A strict-correlation bound on the ground state of seven electrons hopping on 7 sites of a square lattice

A finite lattice model has seven spin-½ electrons, at most two per site. The sites are A (0,0), B (0,1), C (1,1), D (2,1), E (0,2), F (1,2), G (1,3):

  A
  B C D
  E F
    G

The screened pair energy 120 exp(−r/3)/r is rounded to w = 86, 53, 31, 25, 13 at squared distances r² = 1, 2, 4, 5, 10. A pair on one site has w = 130. A trap 26r² around C gives the rounded site energies v = A 52, B 26, C 0, D 26, E 52, F 26, G 104. With n_i counting the particles on site i, the Hamiltonian is Ĥ = T + Σ v_i n_i + W, where W is the total repulsion and T hops with amplitude −t = −30 along the bonds AB, BC, BE, CD, CF, EF, FG. E₀ is its lowest eigenvalue.

Bounds are rounded outwards (lower ones down, upper ones up). Gaps come from the printed numbers.

The pair energies are
    A   B   C   D   E   F   G
A 130  86  53  25  31  25  13
B     130  86  31  86  53  25
C         130  86  53  86  31
D             130  25  53  25
E                 130  86  53
F                     130  86
G                         130

Upper bounds. Without hopping, the best configuration (list of occupied sites) is AADDEEG, with repulsion 896 and site energy 364, so E₀ ≤ 1260. A trial vector from diagonalizing 1225 states of least |S_z| gives E₀ ≤ 1117.74, with ⟨n⟩ = A 1.67, B 0.49, C 0.35, D 1.75, E 1.01, F 0.62, G 1.11. Gaps are relative to the 142.26 that hopping gains.

Lower bounds. For any potential u, Ĥ = (T + Σ (v_i + u_i) n_i) + (W − Σ u_i n_i). The first part describes free fermions, and is at least the sum of its lowest filled levels, which are rounded down here. The second is classical, and is at least its minimum over the 393 configurations.
1. Take u = 0. The filled levels sum to −2·48.61 + 2·5.46 + 2·11.72 + 47.03 = −15.83. The classical minimum is 860, at AADDEGG. So E₀ ≥ 844.17 (gap 192%).
2. Take u = −v, which leaves bare hopping. The filled levels sum to −2·70.04 − 2·30.00 − 2·22.26 + 0.00 = −244.60. The classical minimum is 896 + 364 = 1260, at AADDEEG. So E₀ ≥ 1015.40 (gap 72%).
3. Take the mean field of the trial occupations, Σ_{j≠i} w_ij ⟨n_j⟩ + 65⟨n_i⟩, rounded and shifted: u = (6, 139, 177, 19, 66, 145, 0). The filled levels sum to 2·37.26 + 2·48.82 + 2·82.72 + 104.47 = 442.07. The classical minimum is 1098 − 552 = 546, at ABCDEFG. So E₀ ≥ 988.07 (gap 91%).
4. Maximize over u, which is Kohn–Sham theory with the strictly correlated functional, and round: u = (40, 105, 132, 51, 55, 96, 0). The filled levels sum to 2·46.59 + 2·70.07 + 2·78.18 + 101.68 = 491.36. The classical minimum is 963 − 369 = 594, at AACDDEG (tied with AACDEFG, AACDEGG, ABBDDFG and ABDDEFG). So E₀ ≥ 1085.36 (gap 23%).

Before u is rounded, mixtures of the free ground states and of the classical minima share one density, A 1.46, B 0.63, C 0.46, D 1.67, E 0.91, F 0.80, G 1.07 (uncertified). The determinant of the filled levels is itself a trial state, with energy at most 1137.9. The gap of 32.38 has two sources: the trial vector lies 11.00 above step 4's sum of levels and 21.38 above its classical minimum. Eight of the vector's likeliest configurations are
configuration | repulsion W | Σu | W − Σu above its minimum | probability
AADDEFG | 929 | 333 | 2 | 0.171
ABDDEFG | 992 | 398 | 0 | 0.088
AADDEEG | 896 | 292 | 10 | 0.086
AACDEFG | 1008 | 414 | 0 | 0.059
AADDEGG | 860 | 237 | 29 | 0.045
AABDDEG | 946 | 342 | 10 | 0.044
AACDDEG | 963 | 369 | 0 | 0.042
AABDDFG | 990 | 383 | 13 | 0.039

Changing the hopping, with u optimized anew and each gap relative to that hopping's gain:
t | E₀ ≥, with u = 0 | E₀ ≥, best u | E₀ ≤ | gap
2 | 988.7 | 1257.42 | 1258.28 | 50%
5 | 982.3 | 1246.54 | 1250.94 | 49%
15 | 937.3 | 1190.09 | 1207.41 | 33%
30 | 844.1 | 1085.36 | 1117.74 | 23%
50 | 704.3 | 934.61 | 979.51 | 16%
200 | −492.9 | −258.30 | −189.44 | 4.8%